The 3dπ level of BHe⁶⁺ at R = 1.5 bohr

An electron in ℝ³ has H = −½Δ − 5/r_A − 2/r_B in atomic units, with A and B fixed 1.5 apart. In ξ = (r_A+r_B)/1.5 and η = (r_B−r_A)/1.5, 3dπ has axial angular momentum m = 1, no node in ξ and one node in η. We enclose the 3dπ eigenvalue E.

Bounds are rounded outwards (lower ones down, upper ones up). Gaps and percentages come from the printed numbers, unless stated otherwise.

At R = 0 the level is the 3d state of charge 7, at −49/18. 2pπ and 3dπ never cross, so at large R they end at −25/8 (n = 2 on A) and −25/18 (n = 3 on A), 3dπ with parabolic numbers n₁ = 0, n₂ = 1.

With E = −(8/9)p², 2r_Ar_B(H−E) splits into
X = −∂(ξ²−1)∂ + 1/(ξ²−1) + p²(ξ²−1) − 10.5ξ on ξ > 1 and Y = −∂(1−η²)∂ + 1/(1−η²) + p²(1−η²) − 4.5η on |η| < 1.
Let α be X's lowest eigenvalue, and β Y's second. Both grow with p, and they cancel at the p of 3dπ. So any p and λ with α ≥ λ ≥ −β prove E ≥ −(8/9)p², and the reverse inequalities prove the reverse.

For a lower bound take p = 1.75 and λ = −8.07, and put ν = 10.5/2p = 3 and x = 3.5(ξ−1). Expand in Laguerre functions, f = √x e^(−x/2) Σ cₖLₖ⁽¹⁾(x), whose squared norms go as the binomials C(k+1,1). X is the diagonal 7(k+1) − ν(ν−1) − 10.5, plus D†D with D = x d/dx + x/2 − 2, minus 1.75/(x+7). D†D is a sum of squares that link neighbouring k. The last term is −1/4 plus more squares, since f²x/(x+7) is the minimum of (f−d)² + xd²/7 over a second series d with coefficients dₖ. Dropping the squares that reach k ≥ 2 can only lower X + 8.07. It leaves a diagonal tail ≥ 12.3 and this form, exact in the proof and rounded here:
−1.68c₀² + 10.64c₁² + (1.5c₀ + 2c₁)² + 0.25(c₀ − d₀)² + 0.5(c₁ − d₁)² + 0.07143(d₀ − d₁)².
Gaussian elimination, here and below on the exact form, gives the pivots 0.321 (d₀), 0.626 (c₀), 0.551 (d₁), 0.654 (c₁). Each negative one counts an eigenvalue under λ, and with no negative pivot, α ≥ −8.07.

On series Σ (2l+1)uₗPₗ⁽¹⁾(η) of associated Legendre functions, Y − 8.07 has the form Σ C(l+1,2)[(2l+1)(l²+l−12.57)uₗ² + 4.5(l+2)(uₗ−uₗ₊₁)² + 3.0625(l+2)(l+3)(uₗ−uₗ₊₂)²/(2l+3)]. Dropping the squares that reach l ≥ 6 leaves a tail ≥ 29.43 and this symmetric 5×5 band matrix:
l | diagonal | to l+1 | to l+2 | pivot
1 | −10.86 | −13.5 | −7.35 | −10.9
2 | −4.8 | −54 | −26.25 | 12.0
3 | 233.7 | −135 | −61.25 | 70.7
4 | 1100 | −270 | – | 272
5 | 3207 | – | – | 2335
With one negative pivot, β ≥ 8.07 and E ≥ −(8/9)(1.75)² ≥ −2.723.

For an upper bound keep every square, but set the coefficients with k ≥ 2 or l ≥ 6 to zero, which can only raise α and β. At p = 1.74, λ = −8.1 and ν = 175/58, X + 8.1 gives
−1.777c₀² + 10.37c₁² + (1.517c₀ + 2c₁)² + 2(0.5172c₁)² + 0.25(c₀ − d₀)² + 0.5(c₁ − d₁)² + 0.07184(d₀ − d₁)² + 0.2155d₁²,
which is about −0.43 at (d₀, c₀, d₁, c₁) = (4, 5, 0, −1), so α < −8.1. Y − 8.1 gives Σ C(l+1,2)[(2l+1)(l²+l−12.6)uₗ² + 4.5(l+2)(uₗ−uₗ₊₁)² + 3.0276(l+2)(l+3)(uₗ−uₗ₊₂)²/(2l+3)]:
l | diagonal | to l+1 | to l+2 | pivot
1 | −11.03 | −13.5 | −7.266 | −11.0
2 | −5.549 | −54 | −25.95 | 11.0
3 | 231.6 | −135 | −60.55 | 50.9
4 | 1213 | −270 | – | 2.72
5 | 3870 | – | – | −110363
With 2 negative pivots, β < 8.1 and E < −2.691.

Keeping N Laguerre and L Legendre terms, and tuning p, gives these bounds on E. The spreads are the distances between the two bounds on α, and on β, at the true p.
N | L | α spread | β spread | lower | upper | gap/(−E) | time
0 | 0 | – | – | −6.72 | none | – | 6 ms
2 | 3 | 0.02 | 1 | −3.13 | −2.66 | 17% | 9 ms
2 | 5 | 0.02 | 0.01 | −2.7072 | −2.6978 | 0.35% | 8 ms
3 | 7 | 8×10⁻⁵ | 1×10⁻⁵ | −2.699652 | −2.699625 | 0.0010% | 8 ms
4 | 9 | 2×10⁻⁶ | 3×10⁻⁹ | −2.69963366 | −2.69963308 | 2.1×10⁻⁵% | 9 ms
5 | 9 | 1×10⁻⁷ | 3×10⁻⁹ | −2.699633311 | −2.699633280 | 1.1×10⁻⁶% | 8 ms
The first row, with no squares, solves 4p + 5.25/p − 27.5625/p² = 9.25. With long cuts but one whole group of squares omitted, the bound is −4.49 without 4.5(1−η) (66% too low), −3.48 without p²(1−η²) (29% too low), −3.09 without D†D (14% too low) and −2.718 without the differences of the dₖ (0.68% too low).

Uncertified, the eigenfunctions of X and Y for 3dπ have ⟨ξ⟩ = 1.835, ⟨ξ²⟩ = 3.669, ⟨η⟩ = −0.101 and ⟨η²⟩ = 0.351. So ⟨1/r_A⟩ = (4/3)(1.835 − 0.101)/(3.669 − 0.351) = 0.697, ⟨1/r_B⟩ = (4/3)(1.835 + 0.101)/(3.669 − 0.351) = 0.778. Their unrounded values give ⟨−½Δ⟩ = 2.34 and, by the virial theorem, dE/dR = 0.24.

Changing the number of η nodes from 1, cuts that reach a gap of 0.01% before rounding give:
level | ξ, η nodes | p | N | L | E
2pπ | 0, 0 | 2.2 | 2 | 6 | [−4.3734, −4.3730]
3dπ | 0, 1 | 1.7 | 3 | 6 | [−2.6998, −2.6996]
4fπ | 0, 2 | 1.3 | 4 | 7 | [−1.6072, −1.6071]
5gπ | 0, 3 | 1.1 | 5 | 7 | [−1.0025, −1.0024]
6hπ | 0, 4 | 0.88 | 5 | 8 | [−0.68787, −0.68783]